Bose–Hubbard model on the triangular lattice at fixed chemical potential: moment bootstrap

Each site of the infinite triangular lattice holds any number of bosons, n = b†b. A site has 6 neighbours.
H = −Σ_⟨ij⟩ (b_i†b_j + h.c.) + 10 Σ n_i(n_i − 1) − 7 Σ n_i.
Bound e, the lowest energy per site over all particle numbers.

Bounds and proved ranges are rounded outwards (lower ends down, upper ends up). Gaps come from the rounded bounds.

For a first lower bound, dropping (b_i − b_j)†(b_i − b_j) ≥ 0 from every bond leaves 10n(n − 1) − 13n on each site. For n = 0, 1, 2, … this convex function starts 0, −13, −6, 21, so e ≥ −13.

Trial states give the upper bounds −7.93 from a mean-field product with ⟨n⟩ = 1.01 and |⟨b⟩| = 0.76; −8.00 from a product of clusters of 4 sites.

The bootstrap works with the moments of a large periodic lattice's ground state, which stays a ground state when averaged over the space group, complex conjugation and the global phase. Let 1 be a neighbour of site 0, and average over the choices. Then
e = −7⟨n⟩ + 10⟨b†²b²⟩ − 6⟨b₀†b₁⟩.
Minimizing this under constraints that the ground state obeys gives a lower bound. For any operators O, the matrix ⟨O†O′⟩ is positive (positivity), and ⟨[H, O]⟩ = 0 (stationarity). As no O can lower the energy, the matrix G(O, O′) = ½⟨O†[H, O′] + O′†[H, O]⟩ is positive too (stability). For example,
G(b, b) = 7⟨n⟩ − 20⟨b†²b²⟩ + 6⟨b₀†b₁⟩
G(b†, b†) = −7 + 33⟨n⟩ + 20⟨b†²b²⟩ − 6⟨b₀†b₁⟩
G(n, n) = 6⟨b₀†b₁⟩
G(b², b²) = −6⟨b†²b²⟩ − 40⟨b†³b³⟩ + 12⟨b₀†²b₀b₁⟩
G(b†b², b†b²) = −13⟨b†²b²⟩ − 53⟨b†³b³⟩ − 20⟨b†⁴b⁴⟩ + 12⟨b₀†²b₀b₁⟩ + 6⟨b₀†³b₀²b₁⟩
G(b†², b†²) = 12 + 264⟨n⟩ + 246⟨b†²b²⟩ + 40⟨b†³b³⟩ − 24⟨b₀†b₁⟩ − 12⟨b₀†²b₀b₁⟩
G(b, b†b²) = −13⟨b†²b²⟩ − 20⟨b†³b³⟩ + 6⟨b₀†²b₀b₁⟩

The first rung is positivity for the operators 1, b₀², b₀³, and b, b† and n on site 0 and its 6 neighbours. Later rungs add stationarity and stability, which grow with the moments in use, and these groups of operators with their adjoints (not counting any that the first rung has):
hops (12 operators): b_i†b_j, n_j on bonds at site 0
far (24 operators): b within two steps
cubics (62 operators): b_i, n_i b_i, n_i b_j, b_i†b_j² on the hops' bonds
pairs (25 operators): b_i², b_i b_j there
quartics (37 operators): b_i†²b_i², b_i†²b_i b_j, n_i n_j there
integers: ⟨O†(n₀ − m)(n₀ − m − 1)O′⟩ is positive, for m = 0…3 and O of degree 2 or less
Each dual certificate is checked in interval arithmetic. Its residual is controlled by a priori bounds ⟨b†ᵏbᵏ⟩ ≤ 1.7, 1.1, 0.52, 0.36, … for k = 1, 2, …, which follow from G(bᵏ, bᵏ) ≥ 0.

Each row keeps the earlier constraints. Where there was a choice, the first column shows the gap that each candidate would leave, and the best was taken. Gaps to −8.00 are relative to the size of the best trial state's hopping energy, which is 3.51.
gap if added | added | moments | largest matrix | e ≥ | gap | seconds (other candidates excluded)
– | first rung | 9 | 8 | −13.23 | 149% | 0.03
– | stationarity and stability | 14 | 8 | −13.23 | 149% | 0.03
hops 31%, far 149%, cubics 31%, pairs 149%, quartics 112%, integers 142% | hops | 61 | 20 | −9.08 | 31% | 0.07
far 31%, cubics 21%, pairs 26%, quartics 19%, integers 31% | quartics | 168 | 57 | −8.67 | 19% | 0.2
far 19%, cubics 16%, pairs 19%, integers 17% | cubics | 406 | 57 | −8.56 | 16% | 0.9
far 13%, pairs 16%, integers 16% | far | 527 | 57 | −8.46 | 13% | 2
pairs 13%, integers 13% | integers | 527 | 57 | −8.45 | 13% | 2
– | pairs | 527 | 57 | −8.44 | 13% | 2
The last rung has 51 stationarity equations. Its gap is 26% without stability, 21%* without quartics, 17% without cubics, 17% without hops, 16% without far and still 13% without any one of integers, stationarity or pairs. An asterisk means that the solver stalled short of the optimum, and the entry is the best that was certified with those constraints or some of them.

Some optimal moments of the first and last rungs follow. They are uncertified, and quantities at an optimum use their unrounded values. Extremizing a moment on the last rung, with the energy held below the best trial state's, proves a range for it. A dash marks a first-rung moment that isn't in e.
moment | first rung | last rung | proved range
⟨n⟩ | 1.15 | 1.02 | 0.91 to 1.10
⟨b†²b²⟩ | 0.17 | 0.23 | 0.08 to 0.35
⟨b₀†b₁⟩ | 1.15 | 0.61 | 0.33 to 0.71
⟨n₀n₁⟩ | – | 1.00 | 0.79 to 1.19
⟨b†³b³⟩ | – | 0.015 | 0.001 to 0.028
At the last optimum, G(b, b†b²)² ≤ G(b, b) G(b†b², b†b²) reads 1.07² ≤ 6.09 × 0.991. The bounds leave open whether the density is exactly 1. Maximizing e under the same constraints, with no trial state, gives e ≤ −6.26. In all, −8.44 ≤ e ≤ −8.00. Fitted to the last rung's moments, the operator A ≈ b₀ + 2.62n₀b₀ − 0.35 Σ_j b_j + 0.057n₀ Σ_j b_j − 0.21 Σ_j n_j b_j has ⟨A†A⟩ = 0.0032 before rounding, against 1.0 for its first term alone, so its square is a nearly tight constraint.

With stationarity, stability, hops, quartics and cubics added, at other chemical potentials:
coefficient of Σ n | e ≥ | trial state's e | ⟨n⟩
3 | −0.77 | −0.57 | 0.24 to 0.54
−2 | −3.99 | −3.50 | 0.63 to 0.97
−12 | −14.13 | −13.56 | 1.05 to 1.42
−17 | −21.10 | −20.37 | 1.31 to 1.71